A moment bootstrap for the Hubbard model with correlated hopping on the rectangular lattice at n = 1

Spin-½ electrons move on an infinite two-dimensional lattice. The bond vectors, in the lattice basis, are of two types:
  α (chains): (1,0), with t = 1, κ = −0.5
  β (between chains): (0,1), with t = 0.7, κ = −0.35
Each site has four bonds.

  H = Σ_bonds [−t T_ij + κ(X_ij + X_ji)] + Σ_sites U d_i,

with T_ij = Σ_σ (c†_iσ c_jσ + h.c.), n_i = n_i↑ + n_i↓, d_i = n_i↑ n_i↓ and X_ij = Σ_σ (c†_iσ c_jσ + h.c.) n_i,−σ. Here U = 16. There is n = 1 electron per site, and e is the ground-state energy per site. Which families of operators raise the lower bound on e most?

Bounds on e are rounded outwards (lower ones down, upper ones up). Gaps and percentages come from the rounded bounds.

For any operators O_a, the matrix ⟨O_a† O_b⟩ is positive semidefinite. The expectation values (moments) of a ground state averaged over the symmetries of H obey this. So the least energy of all symmetric moments that do, and that have the given density, is a lower bound, which a sum of squares certifies. Sites are named by position, so 10 is the site at (1,0). The equation of motion
  [c↑(11), H] = −[c↑(01) + c↑(21)] − 0.5 n↓(01) c↑(01) − 0.7 [c↑(10) + c↑(12)] − 0.35 n↓(10) c↑(10) + 16 n↓(11) c↑(11) − 0.35 n↓(12) c↑(12) − 0.5 n↓(21) c↑(21) − 0.5 [c†↓(01) + c†↓(21)] c↓(11) c↑(11) − 0.25 n(11) [c↑(01) + c↑(21)] + 0.5(S(11)·σ [c(01) + c(21)])↑ − 0.35 [c†↓(10) + c†↓(12)] c↓(11) c↑(11) − 0.175 n(11) [c↑(10) + c↑(12)] + 0.35(S(11)·σ [c(10) + c(12)])↑
suggests which O to try, with S_i the spin at i and σ the Pauli matrices.

Positive density matrices on single bonds, kept throughout, give e ≥ −2.4816. At that optimum the amplitudes g = ⟨c†_i↑ c_j↑⟩ around a site have Σg² = 4 × 0.3934² ≈ 0.619, above Pauli's limit ⟨n↑⟩(1 − ⟨n↑⟩) = 0.500 × 0.500 ≈ 0.250. Operators are taken from windows: those of radius 0 to 4, counted in bonds, around the site 00 hold 1, 5, 13, 25 and 41 sites. Taking as O every c_i and c†_i in the largest window gives −1.7685. That optimum has Σg² = 4 × 0.209² ≈ 0.175. The site is empty, spin up, spin down or doubly occupied with probabilities 0.023, 0.477, 0.477 and 0.023, for which Cauchy–Schwarz allows 0.477(√0.023 + √0.023)² ≈ 0.044, so no state has these moments. Adding b_iσ = (2n_i,−σ − 1)c_iσ gives −0.7305. With windows of radius 0, 1, 2, 3 and 4 this bound is −2.4816, −0.8322, −0.7513, −0.7330 and −0.7305.

Upper bounds come from trial states. Uncorrelated sites, filled at random so as to minimize just the on-site terms, have energy 0. A Hartree–Fock state in a doubled cell (local spins up to 0.48, hardly any net spin) gives e ≤ −0.4069. Separate strips holding 7/8 of the bonds, in matrix-product states of bond dimension 120, give e ≤ −0.4404. A gap is the distance from a lower bound to −0.4404, relative to the energy 0.4404 gained over the uncorrelated sites.

Each round now tries every remaining family and keeps the best. One-site operators fill the window of radius 2, and the others that of radius 1, which has 4 bonds. Here a pair i, j is a bond; l is two bonds from i; ñ_i = n_i − 1. Adjoints and all spin components are included. The 4-site ρ is the density matrix of the sites 00 01 10 11. A ground state also has ⟨[H, O]⟩ = 0, which is tried for number-conserving O of low degree whose equation needs no new moments. Each entry is the rise of the rounded lower bound, in percent of the distance 0.2901 from −0.7305 to the upper bound, and 0 stands for anything under 0.05.
family | new moments at first | round 1 | round 2 | round 3 | round 4 | round 5 | round 6
{n_i, n_i², S_i, c†_i c_j} | 87 | 0 | 0 | 0 | 0 | 0 | 0.6
{c_i c_i, c_i c_j} | 28 | 0 | 0 | 0 | 0 | 0 | 0
ñ_i c_j | 124 | 10.4 | 1.9 | 1.0 | 0.6 | 0.5 | kept
S_i c_j | 124 | 46.6 | kept | kept | kept | kept | kept
c†_i c_j c_j | 123 | 1.8 | 0.8 | 0.1 | 0.3 | 0.3 | 0.3
S_i S_j | 6 | 0 | 0 | 0 | 0 | 0 | 0
S_i b_j | 124 | 30.7 | 6.3 | 4.8 | kept | kept | kept
ñ_i b_j | 124 | 9.0 | 0.7 | 0.4 | 0.2 | 0.1 | 1.2
S_i c_l | 201 | 11.9 | 7.0 | kept | kept | kept | kept
4-site ρ | 275 | 0 | 2.2 | 0 | 1.8 | kept | kept
⟨[H, O]⟩ = 0 | 0 | no equations | no equations | no equations | no equations | no equations | no equations
Once S_i c_j is in, the gain from 4-site ρ grows from 0% to 2.2%. Once S_i b_j is in, the gain from 4-site ρ grows from 0% to 1.8%. Most of what S_i b_j offered in round 1 is also supplied by S_i c_j. Most of what ñ_i c_j offered in round 1 is also supplied by S_i c_j.

In the ladder each row adds to those above it. The last columns are some uncertified means at one optimum. Sums and limits use their unrounded values.
added | moments | largest matrix | seconds for this solve alone | lower bound | gap | d_i | T_ij on α | X_ij on α | T_ij on β | X_ij on β | Σg² | its Cauchy–Schwarz limit
bonds only | 18 | 4 | <0.1 | −2.4816 | 463% | 0.096 | 1.574 | 0.787 | 1.574 | 0.787 | 0.619 | 0.155
c_i | 60 | 41 | <0.1 | −1.7685 | 302% | 0.023 | 0.838 | 0.419 | 0.838 | 0.419 | 0.175 | 0.044
b_i | 144 | 82 | 0.3 | −0.7305 | 66% | 0.036 | 0.575 | 0.311 | 0.378 | 0.212 | 0.059 | 0.066
S_i c_j | 268 | 90 | 0.5 | −0.5953 | 35% | 0.033 | 0.529 | 0.267 | 0.306 | 0.155 | 0.047 | 0.061
S_i c_l | 472 | 102 | 1 | −0.5750 | 31% | 0.033 | 0.521 | 0.262 | 0.298 | 0.153 | 0.045 | 0.061
S_i b_j | 605 | 110 | 1 | −0.5612 | 27% | 0.033 | 0.516 | 0.259 | 0.294 | 0.150 | 0.044 | 0.061
4-site ρ | 852 | 110 | 2 | −0.5561 | 26% | 0.033 | 0.515 | 0.258 | 0.287 | 0.147 | 0.043 | 0.061
ñ_i c_j | 974 | 118 | 2 | −0.5547 | 26% | 0.032 | 0.513 | 0.256 | 0.288 | 0.145 | 0.043 | 0.061
ñ_i b_j | 1086 | 126 | 3 | −0.5512 | 25% | 0.032 | 0.511 | 0.255 | 0.286 | 0.144 | 0.043 | 0.060
all the others at once | 1285 | 134 | 4 | −0.5496 | 25% | 0.033 | 0.512 | 0.256 | 0.288 | 0.145 | 0.043 | 0.061
A spin with four neighbours has Σ_j S_i·S_j ≥ −1.5. In the row 'b_i', a site holds a spin with probability 0.929, which allows −1.394, yet the sum is −2.059. The later rows respect this to 0.01.

From the bound −0.5512 after round 6, leaving out b_i costs 0.1930; c_i costs 0.1799; S_i c_j costs 0.0314; S_i b_j costs 0.0201; S_i c_l costs 0.0080; ñ_i c_j costs 0.0045; ñ_i b_j costs 0.0035; 4-site ρ costs 0.0034.

The gap 0.1092 of the best bound splits among the terms of H by the difference of their uncertified means:
term | coefficient per site | mean in the bound | in the best trial state | part of the gap
d_i | 16 | 0.03262 | 0.02459 | −0.128
T_ij on α bonds | −1 | 0.51208 | 0.43108 | 0.081
X_ij on α bonds | −1 | 0.25596 | 0.21548 | 0.040
T_ij on β bonds | −0.7 | 0.28825 | 0.17829 | 0.077
X_ij on β bonds | −0.7 | 0.14530 | 0.08945 | 0.039

Result: −0.5496 ≤ e ≤ −0.4404, a gap of 25%. The best mean-field energy found, −0.4069, is too high by 0.0335 to 0.1427.